A Delsarte–Yudin test of the axes through an eigenspace embedding of the point graph of a generalized hexagon of order (2, 2) as a ground state of −ln r on ℝP¹³

N = 63 undirected axes in ℝ¹⁴ act as classical particles. Two at an angle θ have the distance r = sin θ. The energy E sums −ln r over all 1953 pairs, and E₀ is its minimum. The candidate is the axes through the vertices of the point graph of a generalized hexagon of order (2, 2), which is distance-regular with intersection array {6, 4, 4; 1, 1, 3}, projected on the eigenspace −3 of its adjacency matrix and normalized.

Bounds are rounded outwards (lower ones down, upper ones up). Unlike other decimals, differences from a bound (also as percentages) use its printed value.

A vertex has 6, 24, 32 others at graph distances 1, 2, 3. The eigenvalue equation for the inner products t_i at distance i reads 6t₁ = −3, 1 + t₁ + 4t₂ = −3t₁, t₁ + t₂ + 4t₃ = −3t₂, so they are −1/2, 1/4, −1/8. Their squares sum to 9/2 over all vertices, which confirms the dimension 63/(9/2) = 14. For axes these inner products are squared.

With t = cos²θ, a pair has f(t) = −½ ln(1 − t). The zonal polynomials of ℝP¹³ are P₁ = (14t − 1)/13, P₂ = (96t² − 32t + 1)/65, P₃ = (528t³ − 360t² + 54t − 1)/221, P₄ = (18304t⁴ − 19712t³ + 6160t² − 560t + 7)/4199, P₅ = (36608t⁵ − 54912t⁴ + 27456t³ − 5280t² + 330t − 3)/4199, … Decimals are calculated from unrounded values, and then rounded.
t | partners n | f | P₁ | P₂ | P₃ | P₄ | P₅
1/64 | 32 | 0.0078742 | −25/416 | 67/8320 | −3967/3620864 | −7.6256×10⁻⁵ | 0.00023069
1/16 | 24 | 0.032269 | −1/104 | −1/104 | 281/56576 | −4337/2149888 | 0.00069068
1/4 | 6 | 0.14384 | 5/26 | −1/65 | −7/884 | 31/8398 | −1/16796
So E/N = ½ Σ n f = 0.94474. The candidate's structure factors S_k = 1 + Σ n P_k are S₁ = 0, S₂ = 243/260, S₃ = 117297/113152, S₄ = 0.97129, S₅ = 1.0236, so it's a 1-design. Any configuration's S_k are sums of squares, and for h = Σ c_k P_k,
2E/N = 63c₀ − h(1) + Σ n (f − h) + Σ_(k≥1) c_k S_k.
A bound needs h ≤ f and c₁, c₂, … ≥ 0.

Interpolating f at its own 1/64, 1/64, 1/16, 1/16, 1/4, 1/4 gives Newton coefficients 0.0078742, 0.50794, 0.26649, 0.18796, 0.17829, 0.18372, and h = 0.039922 + 0.57057 P₁ + 0.30358 P₂ + 0.18391 P₃ + 0.086997 P₄ + 0.021073 P₅. It proves E₀/N ≥ 0.6545, and misses the candidate by (c₂S₂ + c₃S₃ + c₄S₄ + c₅S₅)/2 ≈ 0.290.

With S₁ = 0 the 62 partners have the mean t = 7/124, so Jensen's inequality suggests a tangent nearby. At t = 1/15, f = 0.034496 and f′ = 0.53571, so the tangent is h = 0.037047 + 0.49745 P₁. The slack f − h = (t − 1/15)² f⁽²⁾(ξ)/2 is nonnegative, like every derivative of f. Hence E₀/N ≥ (63c₀ − h(1))/2 ≈ (63 × 0.037047 − 0.5345)/2, and
0.8997 ≤ E₀/N ≤ 0.9448.

These bounds differ by 0.0451, which is 15% of the 0.293 saved over random positions. Of the slack, 25.7% comes from t = 1/64, 0.1% from t = 1/16 and 74.2% from t = 1/4. The candidate is not a ground state: numerical descent reaches a verified E/N ≤ 0.9064, which is below the candidate's E/N by 0.0383, or 85% of the gap. So 0.8997 ≤ E₀/N ≤ 0.9064.